A sum of squares for a Heisenberg magnet on a graph of five sites and six bonds

Site i has spin sᵢ and spin vector Sᵢ (ħ = 1). Enclose the lowest eigenvalue E₀ of
  (a) H = S₁·S₂ + S₁·S₃ + 2S₂·S₃ + 2S₂·S₄ + 2S₃·S₄ + 2S₄·S₅, with all spins 1/2
  (b) H = 3S₁·S₂ + 3S₁·S₃ + 2S₂·S₃ + 2S₂·S₄ + 2S₃·S₄ + 3S₄·S₅, with all spins 1/2

Bounds are rounded outwards (lower ones down, upper ones up). Percentages come from the rounded numbers as printed.

(a) The aim is to write the energy as a constant plus squares A†A, whose means cannot be negative. Write [i j] for 4Sᵢ·Sⱼ. For spins ½, [i j]² = 3 − 2[i j] and [i j][j k] + [j k][i j] = 2[i k]. H is unchanged by the site permutation (2 3). Average the ground state over the group that this generates, and write ≃ between operators that then have equal means. Let K = 4H ≃ 2[1 2] + 2[2 3] + 4[2 4] + 2[4 5], and take
  A₁ = 3 + [2 3] − 2[2 5] − 2[3 5]
    A₁² = 36 + 12[2 3] − 24[2 5] − 24[3 5] ≃ 36 + 12[2 3] − 48[2 5]
  A₂ = 4 + [2 4] + [3 4] + [4 5]
    A₂² = 25 + 6[2 4] + 6[3 4] + 6[4 5] + 2[2 3] + 2[2 5] + 2[3 5] ≃ 25 + 12[2 4] + 6[4 5] + 2[2 3] + 4[2 5]
  A₃ = 3 + [1 2] + [1 3] + [2 3]
    A₃² = 18 + 6[1 2] + 6[1 3] + 6[2 3] ≃ 18 + 12[1 2] + 6[2 3]
Let W = A₁² + 12A₂² + 6A₃², and compare it with the energy term by term:
operator | coefficient in W | in 36K
[1 2] | 6·12 = 72 | 72
[2 3] | 12 + 12·2 + 6·6 = 72 | 72
[2 4] | 12·12 = 144 | 144
[4 5] | 12·6 = 72 | 72
[2 5] | −48 + 12·4 = 0 | 0
1 | 36 + 12·25 + 6·18 = 444 | 0
So 36K ≃ W − 444. As ⟨W⟩ ≥ 0, 4E₀ ≥ −37/3 ≥ −12.3334.

For an upper bound, take the state with
  the singlets S₂·S₃ = S₄·S₅ = −3/4
  S₁ᶻ = 1/2
A bond between separate factors of the state gives ⟨Sᵢᶻ⟩⟨Sⱼᶻ⟩. This gives ⟨H⟩ = 2·(−3/4) + 2·(−3/4) = −3.

Hence −3.0834 ≤ E₀ ≤ −3, a gap of 2.8% of the trial energy's depth below the spectrum's mean (at 0). Numerically (uncertified) E₀ ≈ −3.0000, so the lower bound has all of the slack.

(b) Average as before. Let K = 4H ≃ 6[1 2] + 2[2 3] + 4[2 4] + 3[4 5], and take
  A₁ = 10 + 3[1 2] + 3[1 3] + 3[2 3] − [2 5]
    A₁² = 184 + 60[1 2] + 60[1 3] + 60[2 3] − 22[2 5] − 6[1 5] − 6[1 3][2 5] − 6[3 5] ≃ 184 + 120[1 2] + 60[2 3] − 28[2 5] − 6[1 5] − 6[1 2][3 5]
  A₂ = 7 + [1 2] + 2[1 3] − [1 4] + [2 5] − [3 5]
    A₂² = 73 + 12[1 2] + 20[1 3] − 16[1 4] + 12[2 5] − 16[3 5] + 2[2 3] − 2[2 4] − 2[1 5] − 2[1 2][3 5] − 4[3 4] + 4[1 3][2 5] − 2[1 4][2 5] + 2[1 4][3 5] ≃ 73 + 32[1 2] − 16[1 4] − 4[2 5] + 2[2 3] − 6[2 4] − 2[1 5] + 2[1 2][3 5]
  A₃ = 12 + [1 4] + 2[2 4] + 2[3 4] + 3[4 5]
    A₃² = 198 + 22[1 4] + 40[2 4] + 40[3 4] + 54[4 5] + 4[1 2] + 4[1 3] + 6[1 5] + 8[2 3] + 12[2 5] + 12[3 5] ≃ 198 + 22[1 4] + 80[2 4] + 54[4 5] + 8[1 2] + 6[1 5] + 8[2 3] + 24[2 5]
Let W = 2A₁² + 5A₂² + 4A₃²:
operator | in W | in 72K
[1 2] | 2·120 + 5·32 + 4·8 = 432 | 432
[2 3] | 2·60 + 5·2 + 4·8 = 162 | 144
[2 4] | 5·(−6) + 4·80 = 290 | 288
[4 5] | 4·54 = 216 | 216
[2 5] | 2·(−28) + 5·(−4) + 4·24 = 20 | 0
[1 5] | 2·(−6) + 5·(−2) + 4·6 = 2 | 0
[1 2][3 5] | 2·(−6) + 5·2 = −2 | 0
[1 4] | 5·(−16) + 4·22 = 8 | 0
1 | 2·184 + 5·73 + 4·198 = 1525 | 0
So 72K ≃ W − 1525 − 18[2 3] − 2[2 4] − 20[2 5] − 2[1 5] + 2[1 2][3 5] − 8[1 4]. As ⟨W⟩ ≥ 0 and each bracket is −3 or 1, 4E₀ ≥ (−1525 − 18 − 2 − 20 − 2 − 6 − 8)/72 = −527/24 ≥ −21.9584.

For an upper bound, take −2a + 2b − c, where a = (1,2)(3,4), b = (1,3)(4,5), c = (1,5)(2,3) are products of singlets (↑↓ − ↓↑)/√2, with the free spin up. Between two of them, Sᵢ·Sⱼ is −3/4 or 3/4 times the overlap if their bonds link i to j in an odd or even number of steps, and otherwise 0. So
  ⟨a|H|a⟩ = (3/4)(−3 − 2) = −15/4
  ⟨a|b⟩ = −1/4, ⟨a|H|b⟩ = (−3/16)(−3 − 3 + 2 − 2 − 2 − 3) = 33/16
  ⟨a|c⟩ = −1/4, ⟨a|H|c⟩ = (−3/16)(−3 + 3 − 2 + 2 − 2 + 3) = −3/16
  ⟨b|H|b⟩ = (3/4)(−3 − 3) = −9/2
  ⟨b|c⟩ = 1/4, ⟨b|H|c⟩ = (3/16)(3 − 3 − 2 + 2 − 2 − 3) = −15/16
  ⟨c|H|c⟩ = (3/4)(−2) = −3/2
and ⟨H⟩ = [4·(−15/4) − 8·(33/16) + 4·(−3/16) + 4·(−9/2) − 4·(−15/16) − 3/2]/[4 − 8·(−1/4) + 4·(−1/4) + 4 − 4·(1/4) + 1] = −16/3 ≤ −5.3333.

Hence −5.4896 ≤ E₀ ≤ −5.3333, a gap of 2.9% of the trial energy's depth below the spectrum's mean (at 0). Numerically E₀ ≈ −5.3827, so the lower bound has 68% of the slack.